3-state Potts model on the checkerboard lattice, with J₁, J₂, J₃ and J₄

The infinite checkerboard lattice consists of the integer points (x, y) with x + y odd, with metric R² = x² + y². Only symmetries that also keep the grid of points with x and y both even count. Each site has one of 3 colours s, and H = Σ J δ(sᵢ, sⱼ), counting each pair once, with couplings labelled by symmetry class.

class | R² | example | pairs per site
1 | 2 | (1,0) to (0,1) | 2
2 | 4 | (−1,0) to (1,0) | 1
3 | 8 | (−1,0) to (1,2) | 2
4 | 10 | (3,0) to (0,1) | 4

Bound the ground-state energy per site, E₀, for (J₁, J₂, J₃, J₄) = (10, 7, 1, −3), (−10, 7, −1, 3), (−6, 1, 1, 1), (8, 5, −1, −1), (5, 1, 1, 1) and (6, 5, 3, 1).

With spatial averages P = ⟨δ(sᵢ, sⱼ)⟩, the energy per site is E = 2J₁P₁ + J₂P₂ + 2J₃P₃ + 4J₄P₄. An inequality that holds in every state of a small cluster can be averaged over all the cluster's symmetry images. That makes it a linear constraint on these moments in any configuration, periodic or not. Below, a, b, c, … are the values on a cluster's sites, in order, and brackets give the classes of their pairs. Each step adds a constraint that the last optimum violates, and minimizes E again. The steps were picked from a wider search, with the final certificate known.

For (10, 7, 1, −3), E = 20P₁ + 7P₂ + 2P₃ − 12P₄. Term by term, E ≥ −12 at the moments (P₁, P₂, P₃, P₄) = (0, 0, 0, 1).
On the triangle a (0,−1), b (3,0), c (0,1) [ac in class 2; ab, bc in 4], weights 1, −1, 1 give ⟨Σ N²⟩ = 3 + 2P₂ − 4P₄ ≥ 1, or L₁ = 1 + P₂ − 2P₄ ≥ 0. Here N is the total weight of the sites of one colour, and 3 integers with a given sum have the least Σ N² when as equal as possible. It was −1 at the last optimum; now linear programming gives E ≥ −6 at (0, 0, 0, 1/2).
On the square a (0,−1), b (−1,0), c (1,0), d (0,1) [ab, ac, bd, cd in 1; ad, bc in 2], unit weights give ⟨Σ N²⟩ = 4 + 8P₁ + 4P₂ ≥ 4+1+1, or L₂ = −1 + 4P₁ + 2P₂ ≥ 0. It was −1; now E ≥ −11/2 at (0, 1/2, 0, 3/4).
On (0,−1), (3,0), (1,2) [bc in 3; ab, ac in 4], weights −1, 1, 1 give ⟨Σ N²⟩ = 3 + 2P₃ − 4P₄ ≥ 1, or L₃ = 1 + P₃ − 2P₄ ≥ 0. It was −1/2; now E ≥ −9/2 at (0, 1/2, 1/2, 3/4).
On a (0,−1), b (1,0), c (3,0), d (0,1) [ab, bd in 1; ad, bc in 2; ac, cd in 4], weights 1, 1, −1, 1 give ⟨Σ N²⟩ = 4 + 4P₁ − 4P₄ ≥ 1+1, or L₄ = 1 + 2P₁ − 2P₄ ≥ 0. It was −1/2; now E ≥ −11/4 at (1/8, 1/4, 1/4, 5/8).
The certificate is E + 11/4 = (1/2)L₁ + (13/4)L₂ + 2L₃ + (7/2)L₄, in which no term is negative. From above, a search of periodic cells suggests colour 1 at (1,−2), (0,1), (2,1), (1,4); colour 2 at (2,−1), (−1,0), (3,2), (0,3); otherwise colour 3, with periods (4,4), (4,−4) (16-site 2√2×2√2 cell). Per cell 4 of 32, 4 of 16, 8 of 32 and 40 of 64 pairs are alike, which matches the optimum, so E₀ = −11/4.
Relative to the ordering energy (a uniformly random configuration’s energy minus this one’s), 17/3 + 11/4 = 101/12, the gap went 110%, 39%, 33%, 21%, 0, and dropping one constraint reopens it to 3.0% (L₁), 39% (L₂), 5.9% (L₃) or 21% (L₄). For general couplings the multipliers are (J₂ − J₁ − 2J₃ − 2J₄)/2 on L₁, (J₁ + J₂ + 2J₃ + 2J₄)/4 on L₂, 2J₃ on L₃ and (J₁ − J₂ − 2J₃ − 2J₄)/2 on L₄. Varying J₃ alone, the proof holds for 0 ≤ J₃ ≤ 3/2. Below 0 the structure is beaten by colour 1 where 3x + y ≡ 1 mod 8; colour 2 for 3; otherwise colour 3 (8-site cell), with moments (1/8, 1/4, 1/2, 5/8). Above 3/2 it is beaten by colour 1 where y ≡ 0 mod 3; colour 2 for 2; otherwise colour 3 (6-site cell), with moments (0, 1/2, 0, 1/2).

For (−10, 7, −1, 3), E = −20P₁ + 7P₂ − 2P₃ + 12P₄. With L₁ to L₄, E ≥ −22 at (1, 0, 1, 0).
On (−1,0), (1,0), (0,1) [ac, bc in 1; ab in 2], weights 1, 1, −1 give ⟨Σ N²⟩ = 3 − 4P₁ + 2P₂ ≥ 1, or L₅ = 1 − 2P₁ + P₂ ≥ 0. It was −1; now E ≥ −15 at (1, 1, 1, 0).
On (−2,−1), (1,0), (0,1) [bc in 1; ac in 3; ab in 4], weights 1, 1, −1 give ⟨Σ N²⟩ = 3 − 2P₁ − 2P₃ + 2P₄ ≥ 1, or L₆ = 1 − P₁ − P₃ + P₄ ≥ 0. It was −1; now E ≥ −13 at (1, 1, 0, 0).
On (1,0), (3,0), (0,1) [ac in 1; ab in 2; bc in 4], weights −1, 1, 1 give ⟨Σ N²⟩ = 3 − 2P₁ − 2P₂ + 2P₄ ≥ 1, or L₇ = 1 − P₁ − P₂ + P₄ ≥ 0. It was −1; now E ≥ −35/3 at (2/3, 1/3, 1/3, 0).
On the sites of L₄, weights 1, −1, 1, 1 give ⟨Σ N²⟩ = 4 − 4P₁ + 4P₄ ≥ 1+1, or L₈ = 1 − 2P₁ + 2P₄ ≥ 0. It was −1/3; now E ≥ −11 at (1/2, 0, 1/2, 0).
The certificate is E + 11 = 7L₅ + 2L₆ + 2L₈ + 6P₄. Take colour 1 where x − y ≡ 0 mod 3; colour 2 for 2; otherwise colour 3 (6-site cell). Per cell 6 of 12, 0 of 6, 6 of 12 and 0 of 24 pairs are alike, which matches the optimum, so E₀ = −11.
Relative to the ordering energy, −1 + 11 = 10, the gap went 110%, 40%, 20%, 6.7%, 0, and dropping one constraint reopens it to 40% (L₅), 10% (L₆) or 6.7% (L₈). The simpler choice of colour 1 everywhere has moments (1, 1, 1, 1), so the certificate's nonzero terms are L₈ = 1 and P₄ = 1, and it lies 2·1 + 6·1 = 8 above the lower bound.

For (−6, 1, 1, 1), E = −12P₁ + P₂ + 2P₃ + 4P₄. With L₁ to L₈, E ≥ −15/2 at (3/4, 1/2, 0, 1/4).
On (0,−1), (1,0), (2,1) [ab, bc in 1; ac in 3], weights 1, −1, 1 give ⟨Σ N²⟩ = 3 − 4P₁ + 2P₃ ≥ 1, or L₉ = 1 − 2P₁ + P₃ ≥ 0. It was −1/2; now E ≥ −13/2 at (3/4, 1/2, 1/2, 1/4).
The certificate is E + 13/2 = 2L₅ + L₇ + (3/2)L₈ + 2L₉. Take colour 1 where x − y ≡ 1, 3 mod 8; otherwise colour 2 (8-site cell). Per cell 12 of 16, 4 of 8, 8 of 16 and 8 of 32 pairs are alike, which matches the optimum, so E₀ = −13/2.
Relative to the ordering energy, −5/3 + 13/2 = 29/6, the gap went 21%, 0, and dropping one constraint reopens it to 10% (L₅), 10% (L₈) or 21% (L₉). Dropping just L₇ costs nothing. As P₄ = 1/4 − (1/2)L₅ − (1/2)L₇ + (3/4)L₈, any configuration within ε of E₀ has 1/4 − (1/2)ε ≤ P₄ ≤ 1/4 + (1/2)ε.

For (8, 5, −1, −1), E = 16P₁ + 5P₂ − 2P₃ − 4P₄. With L₁ to L₉, E ≥ −3/2 at (0, 1/2, 1, 1/2).
On the sites of L₆, weights −1, 1, 1 give ⟨Σ N²⟩ = 3 + 2P₁ − 2P₃ − 2P₄ ≥ 1, or L₁₀ = 1 + P₁ − P₃ − P₄ ≥ 0. It was −1/2; now E ≥ −1/2 at (0, 1/2, 1/2, 1/2).
On a (0,−1), b (3,0), c (0,1), d (2,1), e (1,2), with [ab] for δ(a, b), add these lines, whose means follow the arrows:
  2([bd] + [ce] + [de]) → 6P₁
  −[ac] → −P₂
  −2[ad] → −2P₃
  −([ab] + [bc]) − 2[ae] → −4P₄
Over 3⁵ states the least sum is −3, so L₁₁ = 3 + 6P₁ − P₂ − 2P₃ − 4P₄ ≥ 0. It was −1/2; now E ≥ −1/4 at (1/8, 1/4, 1/2, 5/8).
The certificate is E + 1/4 = (11/4)L₂ + (1/2)L₄ + L₁₀ + (1/2)L₁₁. Take colour 1 where 3x + y ≡ 1 mod 8; colour 2 for 3; otherwise colour 3 (8-site cell). Per cell 2 of 16, 2 of 8, 8 of 16 and 20 of 32 pairs are alike, which matches the optimum, so E₀ = −1/4.
Relative to the ordering energy, 5 + 1/4 = 21/4, the gap went 24%, 4.8%, 0, and dropping one constraint reopens it to 52% (L₂), 3.2% (L₁₀) or 4.8% (L₁₁). Dropping just L₄ costs nothing. For general couplings the multipliers are (J₁ + J₂ + 2J₄)/4 on L₂, (J₂ + 2J₃ − J₁ − 6J₄)/2 on L₄, J₂ − J₁ − 2J₃ − 2J₄ on L₁₀ and (J₁ − J₂ + 2J₄)/2 on L₁₁. Varying J₂ alone, the proof holds for 4 ≤ J₂ ≤ 6.

For (5, 1, 1, 1), E = 10P₁ + P₂ + 2P₃ + 4P₄. With L₁ to L₁₁, E ≥ 1/2 at (0, 1/2, 0, 0).
On a (−1,0), b (1,0), c (2,1), d (0,3) [bc in 1; ab in 2; cd in 3; ac, ad, bd in 4], unit weights give ⟨Σ N²⟩ = 4 + 2P₁ + 2P₂ + 2P₃ + 6P₄ ≥ 4+1+1, or L₁₂ = −1 + P₁ + P₂ + P₃ + 3P₄ ≥ 0. It was −1/2; now E ≥ 1 at (0, 1, 0, 0).
On a (2,−1), b (−1,0), c (0,1), d (1,2) [bc, cd in 1; ac, bd in 3; ab, ad in 4], unit weights give ⟨Σ N²⟩ = 4 + 4P₁ + 4P₃ + 4P₄ ≥ 4+1+1, or L₁₃ = −1 + 2P₁ + 2P₃ + 2P₄ ≥ 0. It was −1; now E ≥ 3/2 at (0, 1/2, 1/2, 0).
The certificate is E − 3/2 = (1/2)L₂ + L₁₃ + 6P₁ + 2P₄. Take colour 1 where y ≡ 1 mod 4; colour 2 for 3; otherwise colour 3 (4-site cell). Per cell 0 of 8, 2 of 4, 4 of 8 and 0 of 16 pairs are alike, which matches the optimum, so E₀ = 3/2.
Relative to the ordering energy, 17/3 − 3/2 = 25/6, the gap went 24%, 12%, 0, and dropping one constraint reopens it to 12% (L₁₃). Dropping just L₂ costs nothing. As P₂ = 1/2 + (1/2)L₂ − 2P₁, any configuration within ε of E₀ has 1/2 − (1/3)ε ≤ P₂ ≤ 1/2 + ε.

For (6, 5, 3, 1), E = 12P₁ + 5P₂ + 6P₃ + 4P₄. With L₁ to L₁₃, E ≥ 4 at (1/4, 0, 0, 1/4).
The certificate is E − 4 = 2L₂ + 2L₁₃ + P₂ + 2P₃. Take colour 1 at (0,1), (2,1); colour 2 at (1,0), (1,2), (0,3); otherwise colour 3, with periods (4,0), (0,4) (8-site 2×2 cell). Per cell 4 of 16, 0 of 8, 0 of 16 and 8 of 32 pairs are alike, which matches the optimum, so E₀ = 4.
Relative to the ordering energy, 9 − 4 = 5, dropping one constraint reopens the gap to 40% (L₂) or 17% (L₁₃). In this structure (2,3) and (0,3) and their periodic copies can each change at no cost, and no two share a term, so the residual entropy is at least (1/4) ln 2 per site.

The searches whose results were kept took 0.4 s.